Ising model on the rock-salt lattice: how to share the energy among clusters

The infinite rock-salt lattice consists of the integer points (x, y, z), of type A where x + y + z is even and B where it is odd, with metric R² = x² + y² + z². Each site has a spin σ = ±1, and H = Σ J σᵢσⱼ, counting each pair once, with couplings labelled by symmetry class.

class | R² | example | pairs per site
1 | 1 | (0,0,0) to (1,0,0), A–B | 3
2 | 2 | (0,0,0) to (1,1,0), A–A | 3
2′ | 2 | (1,0,0) to (0,1,0), B–B | 3

Bound the ground-state energy per site, E₀, for (J₁, J₂, J₂′) = (5, 1, 3), (5, 1, 1) and (3, 3, −2).

With spatial averages C = ⟨σᵢσⱼ⟩, the energy per site is E = 3J₁C₁ + 3J₂C₂ + 3J₂′C₂′. If a cluster's energy ε averages to E over its symmetry images, then E₀ ≥ min ε. Equal shares divide each coefficient by the number of such terms in the cluster. Optimized shares, from a linear program, move weight between terms that are congruent under the lattice's symmetries. Consistent marginals also allow differences of congruent products that are not in H, which average to zero too. Every bound is checked exactly on all states. The clusters need not be nested, and a site's letter also stands for its value.

sites | cluster | terms in C₁, C₂, C₂′ | states up to symmetry
8 | a (0,0,0), b (1,0,0), c (0,1,0), d (1,1,0), e (0,0,1), f (1,0,1), g (0,1,1), k (1,1,1) | 12, 6, 6 | 35
9 | a (0,−1,0), b (−1,0,0), c (0,0,0), d (1,0,0), e (0,1,0), f (0,−1,1), g (−1,0,1), k (1,0,1), l (0,1,1) | 8, 8, 4 | 110
11 | a (0,0,−1), b (1,0,−1), c (0,−1,0), d (1,−1,0), e (0,0,0), f (1,0,0), g (2,0,0), k (0,1,0), l (1,1,0), m (0,0,1), o (1,0,1) | 14, 12, 8 | 440
12 | a (0,0,0), b (1,0,0), c (2,0,0), d (0,1,0), e (1,1,0), f (2,1,0), g (0,0,1), k (1,0,1), l (2,0,1), m (0,1,1), o (1,1,1), p (2,1,1) | 20, 11, 11 | 720

The 8-site cluster can be checked by hand. The table below lists its states up to symmetry and a flip of all spins, with their sums of the terms in C₁, C₂, C₂′, and their energies.
For (5, 1, 3), equal shares for (C₁, C₂, C₂′) are (5/4, 1/2, 3/2), which gives ε₁ ≥ −9.
For (5, 1, 1), equal shares are (5/4, 1/2, 1/2), which gives ε₂ ≥ −9.
For (3, 3, −2), equal shares are (3/4, 3/2, −1), which gives ε₃ ≥ −21/2.

abcdefgk | sums of its terms | 4ε₁ | 4ε₂ | 4ε₃
++++++++ | 12, 6, 6 | 108 | 84 | 48
+++++++− | 6, 6, 0 | 42 | 42 | 54
++++++−+ | 6, 0, 6 | 66 | 42 | −6
++++++−− | 4, 0, 0 | 20 | 20 | 12
+++++−−+ | 0, −2, 6 | 32 | 8 | −36
+++++−−− | 2, −2, 0 | 6 | 6 | −6
++++−++− | 0, 6, −2 | 0 | 8 | 44
++++−+−− | 2, 0, −2 | −2 | 6 | 14
++++−−−− | 4, −2, −2 | 4 | 12 | 8
+++−+−−+ | −6, 0, 6 | 6 | −18 | −42
+++−+−−− | 0, 0, 0 | 0 | 0 | 0
+++−−+++ | 0, 0, 0 | 0 | 0 | 0
+++−−++− | −2, 0, −2 | −22 | −14 | 2
+++−−+−+ | −2, −2, 0 | −14 | −14 | −18
+++−−+−− | 0, −2, −2 | −16 | −8 | −4
+++−−−−+ | −4, 0, 0 | −20 | −20 | −12
++−+−++− | −6, 6, 0 | −18 | −18 | 18
++−−−−++ | −4, −2, −2 | −36 | −28 | −16
+−−+−++− | −12, 6, 6 | −12 | −36 | −24

For (5, 1, 3), take σ = −1 only where x + z ≡ 0 mod 2 (4-site cell). Its moments (C₁, C₂, C₂′) are (−1/3, −1/3, −1/3), so E₀ ≤ −9. The table gives a lowest state of each cluster under equal shares, and its lower bounds. Gaps, in brackets, are relative to the ordering energy (a uniformly random configuration’s energy minus this one’s), 9. Consistent marginals gain nothing over optimized shares on these clusters. An entry “same” repeats the bound to its left.

sites | lowest state | equal | optimized
8 | ++−−−−++ | −9 | same
9 | +−+−+−++− | −18 (100%) | −10 (11%)
11 | +−−++−+−++− | −167/14 (33%) | −9
12 | +−++−+−+−−+− | −102/11 (3.0%) | −9

So E₀ = −9. On 9 sites equal shares pick +−+−+−++−, which, averaged over the cluster's symmetries, gives ⟨ac⟩ = 0 but ⟨af⟩ = −1, although these are congruent.

For (5, 1, 1), take σ = −1 on type A and σ = +1 on type B. Its moments are (−1, 1, 1), so E₀ ≤ −9. Gaps, in brackets, are relative to the ordering energy, 9. Consistent marginals gain nothing over optimized shares on these clusters.

sites | lowest state | equal | optimized
8 | +−−+−++− | −9 | same
9 | +−+−+−++− | −12 (33%) | −9
11 | +−+−−+−+−+− | −9 | same
12 | +−+−+−−+−+−+ | −9 | same

So E₀ = −9. On 9 sites equal shares pick +−+−+−++−, which gives ⟨cf⟩ = 0 but ⟨fg⟩ = −1.

For (3, 3, −2), take σ = −1 only at (0,0,0), (1,1,0), (1,0,1), with periods (2,0,0), (0,2,0), (0,0,2) (8-site cell). Its moments are (−1/2, 0, 1), so E₀ ≤ −21/2. Gaps, in brackets, are relative to the ordering energy, 21/2. Consistent marginals gain nothing over optimized shares on these clusters.

sites | lowest state | equal | optimized
8 | +++−+−−+ | −21/2 | same
9 | ++−+++−−+ | −15 (43%) | −12 (14%)
11 | +++−−+−+−++ | −90/7 (22%) | −12 (14%)
12 | +−+−−−−−−+−+ | −654/55 (13%) | −21/2

So E₀ = −21/2.

The linear programs for the two largest clusters took 0.2 s on 11 sites and 0.3 s on 12 sites.